Two-electron density-matrix bounds for quintet TaCl, (12e, 10o)

The bond length is set to 2.31 Å. H is the Coulomb Hamiltonian of 12 electrons in the 10 natural orbitals of a ⁵B₂ CASSCF/def2-SVP (core potential on Ta) solution, with 9 inner orbitals (5 a₁, 2 b₁, 2 b₂) kept full. This finite model is defined by its integrals in double precision, and its lower bounds say nothing about the continuum.

Orbitals (C2v labels; main atomic weights; outer means beyond the valence shells):
1 (b₁): Cl 3pπ
2 (a₁): Cl 3sσ
3 (b₂): Cl 3pπ
4 (a₁): σ on Cl; Cl 3p 84%, Cl 3s 8%
5 (b₁): Ta 5dπ
6 (a₁): Ta 5d
7 (a₂): Ta 5dδ
8 (a₁): σ on Ta; Ta 6s 81%, Ta 5d 15%
9 (a₁): outer Cl dσ
10 (b₂): outer Cl dπ

The determinant Φ with occupations |2222111100⟩ and unpaired spins up lies at −515.7241 hartree. E is H's lowest quintet eigenvalue, in millihartree (mEh) from there, and −E will be called the correlation energy. How closely does each positivity condition bound E, and what does it forbid?

Energy bounds are rounded outwards (lower ones down, upper ones up). The gaps and percentages that follow come from the printed numbers, and are rounded down where marked ≥.

⟨H⟩ is linear in the one- and two-electron density matrices (the moments), so its minimum under conditions that every state obeys is a lower bound, here certified in interval arithmetic. The minimizing moments are called the optimum. With annihilators a, occupations n = a†a and their total N, ⟨B†B⟩ ≥ 0 for any linear combination B of monomials aa (D), a†a† (Q) or a†a (G). For aaa (T1) or a†aa (T2), the three-electron terms cancel in ⟨B†B + BB†⟩ ≥ 0. T2′ is ⟨B†B + CC†⟩ ≥ 0, where C is of type a†aa and B adds single annihilators to it. The moments are averaged over the quintet (Ψ's below, too), and obey the sum rules ⟨S²⟩ = 6 and ⟨X(N − 12)⟩ = 0 for X = 1 or a†a. So the 12 electrons form 18 singlet and 48 triplet pairs, and the 8 holes 7 and 21. The 755 distinct moments fill blocks of these sizes.
operators | A₁ | A₂ | B₁ | B₂
D, Q, spin 0 | 22 | 9 | 12 | 12
D, Q, spin 1 | 12 | 9 | 12 | 12
G, spin 0 | 34 | 18 | 24 | 24
G, spin 1 | 34 | 18 | 24 | 24
T1, spin 1/2 | 93 | 73 | 82 | 82
T1, spin 3/2 | 24 | 32 | 32 | 32
T2, spin 1/2 | 284 | 220 | 248 | 248
T2, spin 3/2 | 117 | 105 | 114 | 114

H couples Φ by V = 157 mEh to a function with occupations |2211111111⟩ that lies Δ = 1865 above it, so those two alone reach about Δ/2 − √(V² + Δ²/4) = −13. Full CI (2,060 ⁵B₂ functions) gives a state Ψ with the leading weights |2222111100⟩ 0.985, |2211111111⟩ 0.0058, |2220111120⟩ 0.0029, |2202111102⟩ 0.0019, |2220111102⟩ 0.0018, |2202111120⟩ 0.00081 and occupations 1.999, 1.999, 1.988, 1.984, 1.001, 1.000, 1.000, 1.000, 0.015, 0.014. Ψ proves E ≤ −29.9186 and is numerically exact, so a lower bound's gap to that is its own slack. Among cheaper upper bounds, CISD (204 functions) gives −29.55, CISDT (842 functions) gives −29.68 and CISDTQ (1,661 functions) gives −29.9182, with excitations counted by orbital occupations.

In the ladder, Pauli caps each spin orbital at one electron. An eigenvalue is the least value of a condition's mean square over B with coefficients of norm 1, and the last column has those below −10⁻⁵ of the next two conditions, at each optimum.
conditions | E ≥ | gap | gap over −E | seconds | eigenvalues
D | −8584 | 8554.0814 | 28591% | 0.1 | Q −5.0, G −30
D+Pauli | −6104 | 6074.0814 | 20302% | 0.2 | Q −1.0, G −10
DQ | −921 | 891.0814 | 2978% | 0.2 | G −2.1, T1 −0.50
DG | −41.37 | 11.4514 | 38% | 0.3 | Q −0.079, T1 −0.076
DQG | −34.23 | 4.3114 | 14% | 0.4 | T1 −0.0046, T2 −0.0067
DQG+T1 | −31.622 | 1.7034 | 5.7% | 1.0 | T2 −0.0012, T2′ −0.0015
DQG+T2 | −30.317 | 0.3984 | 1.3% | 7.5 | T1 −0.00005, T2′ −0.00023
DQG+T1+T2 | −30.316 | 0.3974 | 1.3% | 8.2 | T2′ −0.00022
DQG+T1+T2′ | −29.9762 | 0.0576 | 0.19% | 9.5 | –

D alone lets orbital 7 [Ta 5dδ] hold 5.99 electrons, and Pauli closes 29% of the D gap.

The D+Pauli optimum violates Q, for example on orbital 7 [Ta 5dδ]. For B = a†₇↑a†₇↓, B†B = (1−n₇↑)(1−n₇↓) = 1 − n₇↑ − n₇↓ + n₇↑n₇↓ has the rounded mean 0.000 in Ψ, but −1.000 in that optimum. In all, Q closes 85% of the D+Pauli gap. Imposing this inequality alone gives E ≥ −6018, or 1.7% of the gain from Q.

The DQ optimum violates G, for example on orbitals 7 [Ta 5dδ] and 10 [outer Cl dπ]. For B = a†₇↑a₁₀↑, B†B = (1−n₇↑)n₁₀↑ = n₁₀↑ − n₇↑n₁₀↑ has the mean 0.004 in Ψ, but −0.792 in that optimum. In all, G closes 99.5% of the DQ gap. Imposing this inequality alone gives E ≥ −918, or 0.3% of the gain from G. All of G on these 2 orbitals gives E ≥ −918, or 0.3% of that gain.

The DG optimum violates Q, for example on orbitals 4 [σ on Cl] and 8 [σ on Ta]. Take B₁ = a†₄↑a†₄↓ and B₂ = a†₈↑a†₈↓.
rounded mean of | Ψ | DG
B₁†B₁ = (1−n₄↑)(1−n₄↓) = 1 − n₄↑ − n₄↓ + n₄↑n₄↓ | 0.005 | 0.002
B₂†B₂ = (1−n₈↑)(1−n₈↓) = 1 − n₈↑ − n₈↓ + n₈↑n₈↓ | 0.000 | −0.005
B₁†B₂ = a₄↓a₄↑a†₈↑a†₈↓ = a†₈↑a†₈↓a₄↓a₄↑ | 0.000 | −0.040
The last column's −0.005 for B₂ is already impossible, and the cross term makes it worse. For B = B₁ + B₂, ⟨B†B⟩ = 0.002 − 0.005 − 2×0.040 = −0.083, against 0.005 in Ψ. In all, Q closes 62% of the DG gap. Imposing this 2×2 block alone gives E ≥ −41.23, or 2.0% of the gain from Q. All of Q on these 2 orbitals gives E ≥ −41.22, or 2.1% of that gain.

The DQG optimum violates T1, for example on orbitals 5 [Ta 5dπ] and 9 [outer Cl dσ]. For B = a₉↑a₅↓a₅↑ (braces are anticommutators), {B†, B} = n₅↑n₅↓n₉↑ + (1−n₅↑)(1−n₅↓)(1−n₉↑) = 1 − n₅↑ − n₅↓ − n₉↑ + n₅↑n₅↓ + n₅↑n₉↑ + n₅↓n₉↑ has the mean 0.0002 in Ψ, but −0.0017 in that optimum. In all, T1 closes 60% of the DQG gap. Imposing this inequality alone gives E ≥ −34.21, or 0.8% of the gain from T1. All of T1 on these 2 orbitals gives E ≥ −34.21, or 0.8% of that gain.

T2 closes 91% of the DQG gap. Its eigenvalue −0.0067 at that optimum belongs to B = 0.28 n₉↑a₄↑ − 0.28 a†₉↓a₉↑a₆↓ − 0.27 n₈↑a₄↑ − 0.27 n₈↓a₄↑ + 0.23 n₅↑a₄↑ + …

The DQG+T1 optimum violates T2, for example on orbitals 3 [Cl 3pπ], 9 [outer Cl dσ] and 10 [outer Cl dπ]. Take B₁ = a†₉↓a₉↑a₃↑ and B₂ = a†₁₀↓a₁₀↑a₃↑.
rounded mean of | Ψ | DQG+T1
{B₁†, B₁} = n₃↑n₉↑(1−n₉↓) + (1−n₃↑)(1−n₉↑)n₉↓ = n₉↓ + n₃↑n₉↑ − n₃↑n₉↓ − n₉↑n₉↓ | 0.00202 | 0.00170
{B₂†, B₂} = n₃↑n₁₀↑(1−n₁₀↓) + (1−n₃↑)(1−n₁₀↑)n₁₀↓ | 0.00048 | 0.00016
{B₁†, B₂} = [n₃↑ + (1−n₃↑)]a†₉↑a†₁₀↓a₁₀↑a₉↓ = a†₉↑a†₁₀↓a₁₀↑a₉↓ | 0.00082 | 0.00086
In the last column the cross term's size exceeds the Cauchy–Schwarz limit √(0.00170×0.00016) = 0.00052. For B = B₁ − 2B₂, ⟨B†B + BB†⟩ = 0.00170 + 4×0.00016 − 4×0.00086 = −0.00110, against 0.00066 in Ψ. In all, T2 closes 77% of the DQG+T1 gap. Imposing this 2×2 block alone gives E ≥ −31.590, or 2.5% of the gain from T2. All of T2 on these 3 orbitals gives E ≥ −31.589, or 2.5% of that gain.

T2′ closes 86% of the DQG+T1+T2 gap. Its eigenvalue −0.00022 at that optimum belongs to B = 0.94 a₉↑ + …

The optima's moments, here and above, are uncertified. In this selection, n with no arrow counts both spins, and S is an orbital's spin.
rounded mean of | Ψ | DQG+T1+T2′ | DQG+T1 | DQG | DQ
n₁ | 1.999 | 1.999 | 1.998 | 1.998 | 1.532
n₂ | 1.999 | 1.999 | 1.999 | 1.998 | 1.949
n₃ | 1.988 | 1.988 | 1.987 | 1.984 | 1.536
n₄ | 1.984 | 1.984 | 1.983 | 1.981 | 1.552
n₅ | 1.001 | 1.001 | 1.000 | 1.000 | 1.004
n₆ | 1.000 | 1.000 | 1.000 | 1.000 | 1.013
n₇ | 1.000 | 1.000 | 1.000 | 1.000 | 1.000
n₈ | 1.000 | 1.000 | 1.002 | 1.008 | 1.485
n₉ | 0.015 | 0.015 | 0.015 | 0.016 | 0.465
n₁₀ | 0.014 | 0.014 | 0.015 | 0.015 | 0.464
a†₉↑a†₉↓a₄↓a₄↑ | −0.054 | −0.054 | −0.055 | −0.053 | −0.103
a†₁₀↑a†₁₀↓a₃↓a₃↑ | −0.044 | −0.044 | −0.044 | −0.046 | −0.078
a†₁₀↑a†₁₀↓a₄↓a₄↑ | −0.042 | −0.042 | −0.045 | −0.045 | −0.071
S₇·S₈ | 0.250 | 0.250 | 0.249 | 0.248 | 0.000
S₆·S₈ | 0.250 | 0.250 | 0.249 | 0.248 | −0.001

So −29.9762 ≤ E ≤ −29.9186. CISD provably holds at least 29.55/34.23 ≥ 86.3% of the correlation energy by DQG, and 29.55/29.9762 ≥ 98.5% by DQG+T1+T2′.